At which order in the interaction does each density-matrix bound fail? H₃SiPH₂, (8e, 8o)

The model geometry is Cs, with these bond lengths in Å: Si–P 2.27; Si–H1, Si–H3 1.49; Si–H2 1.49; P–H4, P–H5 1.42. Angles: H2–Si–P 114°, H1–Si–P 108°, H4–P–Si 94°. Dihedrals: H2–Si–P–H4 −47°, H1–Si–P–H4 75°, H3–Si–P–H4 −169°. H is the Coulomb Hamiltonian of 8 electrons in the 8 active orbitals of a ¹A′ CASSCF/cc-pVDZ solution, with 13 inner orbitals (10 a′, 3 a″) kept full. The orbitals listed are the canonical Hartree–Fock orbitals of this H. This finite model is defined by its integrals in double precision, and its lower bounds say nothing about the continuum.

Orbitals (Cs labels; main atomic weights):
1 (a′): σ(Si–P, P–H); P 3p 41%, H4/H5 1s 27%, Si 3p 11%
2 (a′): σ(Si–H2); H2 1s 41%, Si 3p 20%, P 3p 13%
3 (a″): σ(P–H); H4/H5 1s 53%, P 3p 45%
4 (a′): σ(Si–P); P 3p 46%, Si 3p 33%
5 (a′): σ*(Si–P); P 3p 34%, Si 3p 23%, Si 3s 23%
6 (a″): σ*(P–H); P 3p 50%, H4/H5 1s 47%
7 (a′): σ*(P–H); H4/H5 1s 45%, P 3p 24%
8 (a′): σ*(Si–H2); Si 3p 41%, H2 1s 34%

The determinant Φ with occupations |22220000⟩ lies at −632.5722 hartree. E is H's lowest singlet eigenvalue, in millihartree (mEh) from there, and −E will be called the correlation energy. Now let F be Φ's Fock operator and H(λ) = F + λ(H − F), with integrals again in double precision. E(λ) is its lowest singlet eigenvalue minus ⟨Φ|H(λ)|Φ⟩. How do the lower bounds on E(λ)/λ² depend on λ?

Energy bounds are rounded outwards (lower ones down, upper ones up). The gaps and percentages that follow come from the printed numbers, and are rounded up where marked ≤.

⟨H⟩ is linear in the one- and two-electron density matrices (the moments), so its minimum under conditions that every state obeys is a lower bound, here certified in interval arithmetic. The minimizing moments are called the optimum. With annihilators a, occupations n = a†a and their total N, ⟨B†B⟩ ≥ 0 for any linear combination B of monomials aa (D), a†a† (Q) or a†a (G). For aaa (T1) or a†aa (T2), the three-electron terms cancel in ⟨B†B + BB†⟩ ≥ 0. The moments are spin-invariant, and obey the sum rules ⟨X(N − 8)⟩ = ⟨XS_z⟩ = 0 for X = 1 or a†a.

The orbital energies are −652, −531, −521, −448, 368, 454, 529, 606 mEh. As λ → 0, E/λ² tends to the MP2 energy. In it, moving electrons i,j → a,b gives −c(x² + y² − xy)/Δ, with the repulsion integrals x = (i,a|j,b) and y = (i,b|j,a), the rise Δ in orbital energies, and c = 1, 2 or 4 orderings of the indices. The largest terms are:
1,3 → 6,7: (1,6|3,7) = −44 and (1,7|3,6) = −53, so −4×(44² + 53² − 44×53)/2156 = −4.5
3,3 → 6,6: (3,6|3,6) = 89, so −89²/1950 = −4.1
4,4 → 5,5: (4,5|4,5) = 71, so −71²/1632 = −3.1
2,2 → 8,8: (2,8|2,8) = 81, so −81²/2274 = −2.9
3,3 → 7,7: (3,7|3,7) = 66, so −66²/2100 = −2.1
2,3 → 6,7: (2,6|3,7) = −29 and (2,7|3,6) = −31, so −4×(29² + 31² − 29×31)/2035 = −1.8
1,1 → 7,7: (1,7|1,7) = 64, so −64²/2362 = −1.7
From unrounded integrals, all terms add up to −36.57 (uncertified).

Bounds on E/λ², from above by the numerically exact full-CI state Ψ, with each gap as a share of that correlation energy. Pauli caps each spin orbital at one electron, and – was not solved.
λ | weight of Φ | upper | D+Pauli | DQ | DG | DQG | DQG+T1 | DQG+T1+T2
1/32 | 0.99998 | −36.969 | −48457 (130975%) | −125.3 (239%) | −40.05 (8.3%) | −39.14 (5.9%) | −37.307 (0.91%) | –
1/16 | 0.99993 | −37.373 | −24425 (65255%) | −125.2 (235%) | −40.50 (8.4%) | −39.58 (5.9%) | −37.708 (0.90%) | –
1/8 | 0.9997 | −38.2093 | −12413 (32387%) | −125.1 (227%) | −41.43 (8.4%) | −40.48 (5.9%) | −38.537 (0.86%) | −38.2095 (≤ 0.00053%)
1/4 | 0.9987 | −39.9995 | −6410 (15925%) | −125.3 (213%) | −43.42 (8.6%) | −42.41 (6.0%) | −40.321 (0.80%) | −40.0000 (0.0013%)
1/2 | 0.9934 | −44.1445 | −3412 (7629%) | −126.5 (187%) | −48.08 (8.9%) | −46.90 (6.2%) | −44.480 (0.76%) | −44.1471 (0.0059%)
1 | 0.959 | −55.7332 | −1923 (3350%) | −137.7 (147%) | −61.22 (9.8%) | −59.55 (6.8%) | −56.291 (1.0%) | −55.7562 (0.041%)
2 | 0.443 | −115.934 | −1267 (993%) | −855 (637%) | −128.75 (11%) | −125.09 (7.9%) | −118.53 (2.2%) | −116.543 (0.53%)
−1/2 | 0.9967 | −31.2465 | −5371 (17089%) | −150.9 (383%) | −33.75 (8.0%) | −33.044 (5.8%) | −31.643 (1.3%) | −31.2478 (0.0042%)
−1 | 0.990 | −27.2924 | −3098 (11251%) | −299 (996%) | −29.50 (8.1%) | −28.901 (5.9%) | −27.746 (1.7%) | −27.2974 (0.018%)
seconds at λ = 1 | – | – | 0.1 | 0.1 | 0.2 | 0.2 | 0.5 | 3.9

If a gap in E goes as λᵖ, then doubling λ multiplies the gap in E/λ² by 2ᵖ⁻².
conditions | λ | p
D+Pauli | 1/32 to 1/16 | 2 + log₂(24387.627/48420.031) = 1.0
DQ | 1/32 to 1/16 | 2 + log₂(87.827/88.331) = 2.0
DG | 1/32 to 1/16 | 2 + log₂(3.127/3.081) = 2.0
DQG | 1/32 to 1/16 | 2 + log₂(2.207/2.171) = 2.0
DQG+T1 | 1/32 to 1/16 | 2 + log₂(0.335/0.338) = 2.0
DQG+T1+T2 | 1/2 to 1 | 2 + log₂(0.0230/0.0026) = 5.1
To judge by these couplings: D+Pauli fails already at first order; DQ, DG, DQG and DQG+T1 get the second-order (MP2) term wrong; DQG+T1+T2 has an error that falls much faster than λ².

An eigenvalue is the least value of a condition's mean square over B with coefficients of norm 1. These are uncertified, like the moments below (– if above −10⁻⁵).
λ | 1/8 | 1/4 | 1/2 | 1 | 2 | −1/2 | −1
G at the DQ optimum | −0.0061 | −0.025 | −0.10 | −0.49 | −2.8 | −0.12 | −1.4
T1 at the DQG optimum | −0.00002 | −0.00009 | −0.00046 | −0.0033 | −0.060 | −0.00024 | −0.00094
T2 at the DQG optimum | −0.00003 | −0.00014 | −0.00069 | −0.0045 | −0.083 | −0.00080 | −0.0027

At λ = 1/4, the DQ optimum violates G, for example on orbitals 6, 7 [σ*(P–H)]. Take B₁ = a†₆↑a₇↓ and B₂ = a†₇↑a₆↓.
rounded mean of | Ψ | DQ
B₁†B₁ = (1−n₆↑)n₇↓ = n₇↓ − n₆↑n₇↓ | 0.0002 | −0.0002
B₂†B₂ = n₆↓(1−n₇↑) = n₆↓ − n₆↓n₇↑ | 0.0002 | −0.0002
B₁†B₂ = a†₇↓a₆↑a†₇↑a₆↓ = −a†₇↑a†₇↓a₆↓a₆↑ | −0.0002 | −0.0011
The last column's −0.0002 for B₁ is already impossible, and the cross term makes it worse. For B = B₁ + B₂, ⟨B†B⟩ = −0.0002 − 0.0002 − 2×0.0011 = −0.0026, against 0.0000 in Ψ.

At λ = 1/4, the DQG optimum violates T1, for example on orbitals 1 [σ(Si–P, P–H)], 2 [σ(Si–H2)], 5 [σ*(Si–P)] and 8 [σ*(Si–H2)]. Take B₁ = a₈↑a₅↑a₁↓ and B₂ = a₈↑a₅↑a₂↓ (braces are anticommutators).
rounded mean of | Ψ | DQG
{B₁†, B₁} = n₁↓n₅↑n₈↑ + (1−n₁↓)(1−n₅↑)(1−n₈↑) = 1 − n₁↓ − n₅↑ − n₈↑ + n₁↓n₅↑ + n₁↓n₈↑ + n₅↑n₈↑ | 0.000193 | 0.000197
{B₂†, B₂} = n₂↓n₅↑n₈↑ + (1−n₂↓)(1−n₅↑)(1−n₈↑) | 0.000084 | 0.000036
{B₁†, B₂} = [n₅↑n₈↑ − (1−n₅↑)(1−n₈↑)]a†₁↓a₂↓ = −(1 − n₅↑ − n₈↑)a†₁↓a₂↓ | 0.000110 | 0.000114
In the last column the cross term's size exceeds the Cauchy–Schwarz limit √(0.000197×0.000036) = 0.000084. For B = B₁ − 2B₂, ⟨B†B + BB†⟩ = 0.000197 + 4×0.000036 − 4×0.000114 = −0.000115, against 0.000089 in Ψ.

At λ = 1/4, the DQG optimum violates T2, for example on orbitals 1 [σ(Si–P, P–H)] and 6, 7 [σ*(P–H)]. Take B₁ = a†₇↓a₆↑a₁↑ and B₂ = a†₆↓a₇↑a₁↑.
rounded mean of | Ψ | DQG
{B₁†, B₁} = n₁↑n₆↑(1−n₇↓) + (1−n₁↑)(1−n₆↑)n₇↓ = n₇↓ + n₁↑n₆↑ − n₁↑n₇↓ − n₆↑n₇↓ | 0.000289 | 0.000355
{B₂†, B₂} = n₁↑(1−n₆↓)n₇↑ + (1−n₁↑)n₆↓(1−n₇↑) | 0.000159 | 0.000080
{B₁†, B₂} = −[n₁↑ + (1−n₁↑)]a†₆↑a†₆↓a₇↓a₇↑ = −a†₆↑a†₆↓a₇↓a₇↑ | −0.000178 | −0.000192
In the last column the cross term's size exceeds the Cauchy–Schwarz limit √(0.000355×0.000080) = 0.000169. For B = B₁ + 2B₂, ⟨B†B + BB†⟩ = 0.000355 + 4×0.000080 − 4×0.000192 = −0.000093, against 0.000213 in Ψ.

At λ = 2, the DQ optimum violates G, for example on orbitals 1 [σ(Si–P, P–H)], 5 [σ*(Si–P)], 7 [σ*(P–H)] and 8 [σ*(Si–H2)]. Take B₁ = a†₇↑a₈↑ and B₂ = a†₁↑a₅↑.
rounded mean of | Ψ | DQ
B₁†B₁ = (1−n₇↑)n₈↑ = n₈↑ − n₇↑n₈↑ | 0.103 | 0.392
B₂†B₂ = (1−n₁↑)n₅↑ = n₅↑ − n₁↑n₅↑ | 0.057 | 0.225
B₁†B₂ = a†₈↑a₇↑a†₁↑a₅↑ = a†₁↑a†₈↑a₇↑a₅↑ | 0.000 | 0.820
In the last column the cross term's size exceeds the Cauchy–Schwarz limit √(0.392×0.225) = 0.297. For B = B₁ − B₂, ⟨B†B⟩ = 0.392 + 0.225 − 2×0.820 = −1.023, against 0.160 in Ψ.

At λ = −1, the DG optimum violates Q, for example on orbitals 3 [σ(P–H)] and 6, 7 [σ*(P–H)]. Take B₁ = a†₇↑a†₇↓, B₂ = a†₆↑a†₆↓ and B₃ = a†₃↑a†₃↓.
rounded mean of | Ψ | DG
B₁†B₁ = (1−n₇↑)(1−n₇↓) = 1 − n₇↑ − n₇↓ + n₇↑n₇↓ | 0.9961 | 0.9965
B₂†B₂ = (1−n₆↑)(1−n₆↓) = 1 − n₆↑ − n₆↓ + n₆↑n₆↓ | 0.9961 | 0.9963
B₃†B₃ = (1−n₃↑)(1−n₃↓) = 1 − n₃↑ − n₃↓ + n₃↑n₃↓ | 0.0019 | 0.0014
B₁†B₂ = a₇↓a₇↑a†₆↑a†₆↓ = a†₆↑a†₆↓a₇↓a₇↑ | 0.0014 | 0.0015
B₁†B₃ = a₇↓a₇↑a†₃↑a†₃↓ = a†₃↑a†₃↓a₇↓a₇↑ | 0.0237 | 0.0225
B₂†B₃ = a₆↓a₆↑a†₃↑a†₃↓ = a†₃↑a†₃↓a₆↓a₆↑ | 0.0343 | 0.0400
For B = B₁ + B₂ − 26B₃, the last column gives ⟨B†B⟩ = 0.9965 + 0.9963 + 676×0.0014 + 2×0.0015 − 52×0.0225 − 52×0.0400 = −0.3078, against 0.2634 in Ψ.

The DQ gap is 15 times the DG gap with repulsion (λ = 1), and 123 times it with attraction (λ = −1).